Weighted clusters for the spin-1/2 Heisenberg model on a bond-depleted triangular lattice, J = (0.5, −1, 0.8)

Spins 1/2 sit on an infinite triangular lattice with 2/9 of its bonds removed. Its 2D cell has three sites (A1, A2, B), and B(1,−1) is B shifted by (1,−1) cells. Each cell's seven bonds form three symmetry classes:
class 1, J₁ = 0.5: A1–B, A1–B(1,−1), A2–B, A2–B(1,−1) (making one-dimensional strands)
class 2, J₂ = −1: A1–A2(−1,0), A1–A2(0,−1) (making chains)
class 3, J₃ = 0.8: A1–A2 (making dimers)
H = Σ J Sᵢ·Sⱼ counts each bond once, with ħ = 1. Bound the ground-state energy per site, e.

Bounds are rounded outwards (lower ones down, upper ones up). Gaps and percentages come from the printed numbers.

Let c₁, c₂, c₃ be the means of ⟨S·S⟩ over each class. Then e = (2/3)c₁ − (2/3)c₂ + (4/15)c₃. Adding angular momenta shows −c₂ ≥ −1/4 on a bond, 4c₁ ≥ −3/2 on a four-arm star (B, A1, A2, A1(−1,1), A2(−1,1)) and 2c₁ + c₃ ≥ −3/4 on a triangle (A1, A2, B). Multiplying by 2/3, 1/30 and 4/15 and summing gives e ≥ −0.4167.

Any state bounds e from above. These repeat a unit along the given cell vectors, perhaps with commuting or disjoint gates on top, so that interval arithmetic can evaluate them on the infinite lattice.
optimized unit | repeated by | e ≤
six unentangled spins | (1,1) (1,−1) | −0.2854
six spins with 14 commuting gates exp(−iθSᶻSᶻ), one a bond, in local axes | (1,1) (1,−1) | −0.3196
two 12-site clusters | (3,−1) (1,−3) | −0.3181
one 12-site cluster joined by three 4-site gates | (2,−2) (1,1) | −0.3254

For Anderson's cluster bound, spread one cell's total couplings, 2 for c₁, −2 for c₂ and 0.8 for c₃, over the matching terms in a cluster, to make an operator W. Averaged over its symmetry copies, ⟨W⟩ = 3e in the ground state, so e ≥ λ/3 for its lowest eigenvalue λ. The weights can be tuned, and other terms added with weights that cancel over equivalent places, since neither changes that average. These are six of 49 clusters tried with tuned weights, each the best trade-off of bound and simplicity in its size range, except V, picked as a weaker contrast:
I, A1 with two of its five neighbours and three further sites: A1, A2(−1,0), A2(0,−1), B(0,−1), A1(−1,0), A1(0,−1)
II, a class-1 bond with five of its six neighbours and one further site: A1, B, A2, A2(−1,0), A1(−1,1), A2(−1,1), A2(0,−1), A1(0,1)
III, a square with six of its nine neighbours and one further site: A1, B, A1(−1,1), A2(−1,0), A2, A2(−1,1), A1(0,1), B(1,−1), B(−1,1), A2(0,−1), A2(−2,1)
IV, a class-3 bond with its six neighbours and four further sites: A1, A2, B, B(1,−1), A1(1,0), A1(0,1), A2(−1,0), A2(0,−1), A1(1,−1), A1(−1,1), A2(1,−1), A2(−1,1)
V, B with its four neighbours and eight further sites: B, A1, A2, A1(−1,1), A2(−1,1), A1(0,1), A2(−1,0), B(1,−1), B(−1,1), A1(1,−1), A2(1,−1), A1(−2,2), A2(−2,2)
VI, a class-3 bond with its six neighbours and eight further sites: A1, A2, B, B(1,−1), A1(1,0), A1(0,1), A2(−1,0), A2(0,−1), B(1,0), B(0,−1), A1(1,−1), A1(−1,1), A2(1,−1), A2(−1,1), B(−1,1), B(2,−2)

The table has certified lower bounds on e, with the number of free weights in brackets. The gap is from a row's best bound to the best trial state's energy, relative to that energy's magnitude, 0.3254.
cluster | sites | bonds by class | equal weights | tuned weights | added pair terms | added four-site terms | gap | seconds
I | 6 | 4+2+2 | −0.3869 | −0.3816 (1) | −0.3816 (2) | −0.3765 (5) | 16% | 0.1
II | 8 | 4+5+2 | −0.3723 | −0.3710 (8) | −0.3687 (16) | −0.3660 (89) | 12% | 0.7
III | 11 | 8+6+2 | −0.3654 | −0.3616 (5) | −0.3571 (14) | −0.3518 (129) | 8.1% | 14
IV | 12 | 8+8+3 | −0.3731 | −0.3578 (3) | −0.3529 (5) | −0.3527 (29) | 8.4% | 1
V | 13 | 12+4+4 | −0.3986 | −0.3660 (3) | −0.3622 (6) | not run | 11% | 0.8
VI | 16 | 16+8+3 | −0.3963 | −0.3574 (5) | −0.3515 (12) | not run | 8.0% | 24
On VI, tuned weights close 55% of the gap from −0.3963 and added pair terms 8.3%. The 11 sites of III beat the 13 of V by 0.0104.

Number the sites of IV from 1 to 12. Each row's terms share its weight evenly.
for | terms | equal weight | mean in a ground state of that W | tuned weight
c₁ | 1–3, 1–4, 2–3, 2–4 | 1 | −0.331 | 1.4
c₁ | 3–10, 3–12, 4–9, 4–11 | 1 | −0.081 | 0.6
c₂ | 1–7, 1–8, 2–5, 2–6 | −1 | 0.210 | −1.6
c₂ | 5–11, 6–12, 7–10, 8–9 | −1 | 0.216 | −0.4
c₃ | 1–2 | 4/15 | −0.004 | 0.6
c₃ | 9–11, 10–12 | 8/15 | −0.526 | 0.2
Equal weights let c₁ be −0.331 on 1–3 but −0.081 on the equivalent 3–10. Tuning gives these two terms the weights 0.35 and 0.15, and both means become −0.190 in a mixture of the tuned W's lowest states. For total Sᶻ = 0, 1, 2, 3, 4, W's lowest levels are −1.0735, −1.0735, −1.0686, −1.0472, −0.9911, and no other sector goes below the least of them. With these rounded weights, interval Cholesky factorization proves W ≥ −1.0736, so e ≥ −0.3579. The table's −0.3578 comes from a separate certificate, with the weights tuned to seven decimals.

That optimum still tells apart operators that the lattice makes equivalent. Added terms equalize the set below, the best of up to four tried, using one of the two further free weights.
added terms | mean beforehand | weight
S·S on 1–9, 1–10, 2–11, 2–12 | 0.203 | −0.4
S·S on 5–6, 7–8 | 0.248 | 0.4
The six earlier weights are now 1.49, 0.51, −1.93, −0.07, 0.65, 0.15. With this rounding, W ≥ −1.0588, so e ≥ −0.3530, a gain of 0.0049. The table's −0.3529 comes from a separate certificate, with all five free weights tuned to seven decimals.

The best lower bound is the table's entry for VI with added pair terms, whose certificate isn't printed. So −0.3515 ≤ e ≤ −0.3254, which is 0.0400 to 0.0661 below the unentangled state's −0.2854. Diagonalizing 18 sites with periods (2,0) (1,−3) gives an uncertified −0.3452.
uncertified mean | optimum of cluster VI | best trial state | difference × coefficient in e
c₁ | −0.1885 | −0.2246 | −0.0241
c₂ | 0.2287 | 0.2216 | 0.0047
c₃ | −0.2751 | −0.1049 | 0.0454
The last column adds up to 0.0260, which differs from cluster VI's gap of 0.0261 owing to rounding.

Retuning cluster IV, without added terms, at other values of J₁ gives these bounds, beside its uncertified means:
J₁ | e ≥ | c₁ | c₂ | c₃
−0.1 | −0.3005 | 0.01 | 0.21 | −0.59
0.1 | −0.3005 | −0.01 | 0.21 | −0.59
0.3 | −0.3190 | −0.10 | 0.23 | −0.48
0.7 | −0.4250 | −0.30 | 0.23 | 0.05
0.9 | −0.5183 | −0.36 | 0.23 | 0.24
1.3 | −0.7107 | −0.36 | 0.22 | 0.24
Used as a trial state at another J₁, the original ground state has energy e + ((4/3)c₁)(J₁ − 0.5), which can't be below that row's bound. Since e ≤ −0.3254, J₁ = 1.3 gives c₁ ≥ (−0.7107 + 0.3254)/(16/15) ≥ −0.362 and J₁ = 0.1 gives c₁ ≤ (−0.3005 + 0.3254)/(−8/15) ≤ −0.046.